Bottom of the lowest band, from local energies, in a rhombohedral lattice with space group R3̄m

A particle in the infinite continuum has H = −∇² + V, where

V = −1.5 C₁
C₁ = cos(3x − 2y − z) + cos(3x − y + z) + cos(2x − 3y − z) + cos(2x + y + z) + cos(x − 3y + z) + cos(x + 2y − z)

The coordinates are the phases bᵢ·r of the conventional cell's reciprocal basis, so ∇² = ∂x² + ∂x∂y + ∂y² + 0.75∂z², with energies in units of ħ²b₁²/2m. Reciprocal vectors G = (h, j, l) have integer entries with j + l − h divisible by 3, and |G|² = h² + hj + j² + 0.75l². Bound the least energy E₀, which is measured from V's mean.

Bounds are rounded outwards (lower ones down, upper ones up). Percentages come from the printed numbers.

Term by term, V ≥ v = −(1.5×6) = −9. To improve on E₀ ≥ −9, write H = (∇ + ∇S)†·(∇ + ∇S) + ε, with S real and periodic. Here ε = V + ∇²S − |∇S|² is the local energy of exp(−S). The first term is nonnegative and annihilates exp(−S), so min ε ≤ E₀ ≤ max ε (Barta).

Build S from C₁. Each symmetrized wave C below has −∇²C = tC, so its coefficient in ∇Cᵢ·∇Cⱼ is that in CᵢCⱼ times (tᵢ + tⱼ − t)/2.

wave | t | size at most
C₁ | 7.75 | 6
C₂ = cos(2x − y) + cos(x − 2y) + cos(x + y) | 3 | 3
C₃ = cos(x − 2z) + cos(y + 2z) + cos(x − y + 2z) | 4 | 3
C₄ = cos(3x − 2y + 2z) + cos(3x − y − 2z) + cos(2x − 3y + 2z) + cos(2x + y − 2z) + cos(x − 3y − 2z) + cos(x + 2y + 2z) | 10 | 6
C₅ = cos(4x − 2y) + cos(2x − 4y) + cos(2x + 2y) | 12 | 3
C₆ = cos(4x − 2z) + cos(4y + 2z) + cos(4x − 4y + 2z) | 19 | 3
C₇ = cos(5x − 4y) + cos(5x − y) + cos(4x − 5y) + cos(4x + y) + cos(x − 5y) + cos(x + 4y) | 21 | 6
C₈ = cos(6x − 3y) + cos(3x − 6y) + cos(3x + 3y) | 27 | 3
C₉ = cos(5x + 2z) + cos(5y − 2z) + cos(5x − 5y − 2z) | 28 | 3
C₁₀ = cos(6x − 4y − 2z) + cos(6x − 2y + 2z) + cos(4x − 6y − 2z) + cos(4x + 2y + 2z) + cos(2x − 6y + 2z) + cos(2x + 4y − 2z) | 31 | 6

C₁² = 3 + C₂ + C₃ + C₄ + C₅ + C₆ + C₇ + C₈ + C₉ + (1/2) C₁₀, so |∇C₁|² = 93/4 + (25/4) C₂ + (23/4) C₃ + (11/4) C₄ + (7/4) C₅ − (7/4) C₆ − (11/4) C₇ − (23/4) C₈ − (25/4) C₉ − (31/8) C₁₀

For S = s₁C₁, ε has mean −23.25 s₁², and its terms include C₁ times −1.5 − 7.75 s₁.

The coefficient −6/31 would make ∇²S cancel V. Tuned for a term-by-term estimate, S = −0.14 C₁ gives
ε = −0.4557 − 0.415 C₁ − 0.1225 C₂ − 0.1127 C₃ − 0.0539 C₄ − 0.0343 C₅ + 0.0343 C₆ + 0.0539 C₇ + 0.1127 C₈ + 0.1225 C₉ + 0.07595 C₁₀.
The waves add up to at most 5.210 in size, so E₀ ≥ −5.67.

Tuned for the true minimum, S = −0.15 C₁ gives
ε = −0.523125 − 0.3375 C₁ − 0.140625 C₂ − 0.129375 C₃ − 0.061875 C₄ − 0.039375 C₅ + 0.039375 C₆ + 0.061875 C₇ + 0.129375 C₈ + 0.140625 C₉ + 0.0871875 C₁₀.
Subdivision proves −2.86 ≤ ε ≤ 2.1 everywhere.

Since min ε is concave in S, it can be maximized numerically, and then proved by subdivision. The listed waves join S in order of their terms' sizes in the last ε above. The shortfall is measured from the upper end of −1.048 ≤ E₀ ≤ −1.047, which Ritz's method and a Schur complement give in 622 fully symmetric functions (the ground state is positive, so it has that symmetry).

waves in S | rounded coefficient of C₁ | E₀ ≥ | relative shortfall | time
C₁ | −0.15 | −2.86 | 173% | 64 ms
+ C₂, C₁₀ | −0.15 | −2.30 | 120% | 1.1 s
+ C₃, C₈, C₉ | −0.16 | −1.78 | 70% | 0.7 s
+ C₄, C₅, C₆, C₇ | −0.17 | −1.69 | 61% | 0.7 s

The dual of the first row minimizes the energy over densities subject only to the uncertainty relation ⟨−∇²⟩ ≥ (961/64) ⟨C₁⟩²/⟨93/4 + (25/4) C₂ + (23/4) C₃ + (11/4) C₄ + (7/4) C₅ − (7/4) C₆ − (11/4) C₇ − (23/4) C₈ − (25/4) C₉ − (31/8) C₁₀⟩. These means are uncertified:

mean of | relaxed density | ground state
C₁ | 3.1 | 1.9
−∇² | 1.8 | 1.8

Second-order perturbation theory gives −1.5²×3/7.75 ≈ −0.8710, which is provably too high, by about 17% of |E₀|.